A spin glass with unequal bonds on the diamond lattice, repeating every 24 sites

The infinite diamond lattice has sites (0,0,0), (1,1,1), repeated with periods (2,2,0), (2,0,2) and (0,2,2), with metric R² = x² + y² + z². Spins σ = ±1 have H = −Σ J σσ′, with bonds on the pairs at R² = 3. The couplings have periods (6,6,0), (4,0,4) and (0,4,4). A cell's sites are a (0,0,0), b (2,2,0), c (4,4,0), d (1,1,1), e (3,3,1), f (5,5,1), g (2,0,2), h (0,2,2), i (4,2,2), j (2,4,2), k (6,4,2), l (4,6,2), m (3,1,3), n (1,3,3), o (5,3,3), p (3,5,3), q (7,5,3), r (5,7,3), s (2,2,4), t (4,4,4), u (6,6,4), v (3,3,5), w (5,5,5), x (7,7,5). Two letters name a bond, which may cross into the next cell. Unless listed, J = 1.

Sample 1: J = −1 on am, kq, lp, ms, ux; J = −2 on jw; J = 2 on bp, cf, gv, io, ko, ns, tv, tw; J = −3 on cq, ot; J = 3 on be, bo, dh, gm, qu, sv.
Sample 2: J = −1 on an, dh, ej, ot; J = −2 on kq, qu, tw; J = 2 on bd, dg, gv, im, jp, kx; J = −3 on fk; J = 3 on am, bo, ce, cr, hr, io, sv, uw.
Sample 3: J = −1 on jn, ko; J = −2 on io; J = 2 on bp, ce, ei, fk, hn, hv, im, iw, lx, ru; J = −3 on ad, bo, tw; J = 3 on am, dh, gm, lr, ns, sx, uw.
Sample 4: J = −1 on be, bp, kq, kx, qu, tw; J = −2 on gm, ko, lp; J = 2 on gv, im, pt, uw; J = −3 on bo, ce, fk; J = 3 on am, fl, hn, hr, io, jn, jp, tv.

Bound each sample's ground-state energy per cell, E₀, over all configurations of the infinite lattice.

Per cell, E = −S + 2W, where S is the sum of the strengths |J|, and W is that sum over the broken (positive) terms. A loop with a negative product of J is frustrated: it must break a bond. If such loops are weighted so that those through each term add to at most its strength, their total weight is at most W. Those tried here repeat no letter, and loops must close in the infinite lattice.

Sample 1 has S = 73. Its shortest candidates have 6 terms (adboim, adgqkf, amgvhn, bdhvto, becrlp, boiwjp, bokxlp, cejplf, cfkxur, cqgvhr, dgmsnh, eimsnj, eiotpj, fkqurl, gqkxsv, hnjwtv, hnsxur, iokxuw, jplxuw, lptwur), and the best weights give W ≥ 13/2. Breaking hv, jp, kq, lp, ms in 3/4 of the cells, ux in 1/2 of the cells and ad, bd, cr, hn, im, io, kx, ru in 1/4 of the cells would pay for these, but gives adboiwjn only 3/4 of a break. Allowing up to 8 terms (56 candidates) gives 7.
The certificate puts weight 1 on boiwjp; 1/2 on adgqkf, adboim, amgvhn, becrlp, bokxlp, bdhvto, dgmsnh, eimsnj, gqkxsv, afcruxsn, eiotvsnj, fkotwurl. So E₀ ≥ −73 + 2·7 = −59.
Setting σ = +1 only on k, o, x, and reversing all spins with each step of (4,0,4), breaks fk, hv, io, lp, ms, sx, so W = 7 and E₀ = −59. The shortest loops proved 93% of W. A ground state can break terms with spare strength only at zero density, and here these are be, bo, ce, cf, cq, dh, fl, gm, gv, hr, jw, ko, lx, ot, pt, qu, sv, tv, tw, uw, ux.

Sample 2 has S = 75. Its shortest candidates have 6 terms (adbpjn, adgvsn, adhrlf, adhvsm, afcrhn, amgvhn, amiwjn, becqko, beiwtp, bejwto, ceiokf, cejplf, cfkxur, cflxuq, cqkxlr, dgmsnh, eimsnj, fkqurl, gmiwtv, gmsxuq, gqkxsv, hnjwtv, imsvto, lptwur), and the best weights give W ≥ 125/18. Allowing up to 8, 10 terms (68, 328 candidates) gives 31/4, 8.
The certificate puts weight 1/2 on adgvsn, beiwtp, becqko, cfkxur, cqkxlr, ceiokf, fkqurl, gqkxsv, hnjwtv, imsvto, adgvsxkf, aflxuqgm, bdhnjwto, bdhvsmio, bdgmiwtp, amiobdgvsn. So E₀ ≥ −75 + 2·8 = −59.
Setting σ = −1 only on a, b, c, d, e, f, g, i, m, o, q, and reversing all spins with each step of (0,4,4), breaks an, fl, ko, kx, ms, tw, so W = 8 and E₀ = −59. The shortest loops proved 87% of W. Strength is spare on am, bo, ce, cr, ej, fk, hr, io, jp, lp, qu, uw.

Sample 3 has S = 79. Its shortest candidates have 6 terms (adboim, adgqkf, adgvsn, adhrlf, adhvsm, amiwjn, bdhnje, bdhvto, beiwtp, eimsnj, eiotpj, fkotpl, gmiwtv, imsvto, jnsvtp, lptwur), and the best weights give W ≥ 11/2. Breaking af, pt, sv in every cell and bd, im, jn, tv in 1/2 of the cells would pay for these, but gives adhrlxsm no break. Allowing up to 8 terms (40 candidates) gives 6.
The certificate puts weight 1 on adhvsm, adhrlf, bdhnje, gmiwtv, lptwur, adgqkxsn. So E₀ ≥ −79 + 2·6 = −67.
Setting σ = +1 only on o, t breaks ad, jn, pt, tv, so W = 6 and E₀ = −67. The shortest loops proved 92% of W.

Sample 4 has S = 77. Its shortest candidates have 6 terms (adboim, adbpjn, afcqgm, amgvhn, bdgvtp, bdhnje, bdhvto, becqko, beiwtp, bejwto, bokxlp, ceiokf, ceiwur, cflxuq, dgmsnh, dgqurh, fkotpl, fkqurl, hnjwtv, jplxuw), and the best weights give W ≥ 23/3. Breaking bd in every cell, ei, gm, lx, ot in 2/3 of the cells and cq, dg, hv, jw, ko, kq, qu, ru, tw in 1/3 of the cells would pay for these, but gives amiwtvhn only 2/3 of a break. Allowing up to 8 terms (56 candidates) gives 8.
The certificate puts weight 1 on adboim, ceiokf, dgmsnh, fkqurl, fkotpl, hnjwtv, amgqcrhn, boiwuxlp. So E₀ ≥ −77 + 2·8 = −61.
Setting σ = +1 only on b, c, f, l, q, r, x, and reversing all spins with each step of (6,6,0), breaks bd, gm, ko, ru, tw, ux, so W = 8 and E₀ = −61. The shortest loops proved 96% of W. Strength is spare on af, am, be, bo, ce, ej, fl, gv, hr, im, jn, jp, kx, pt, sv, sx, tv, uw.

All this took 1 s.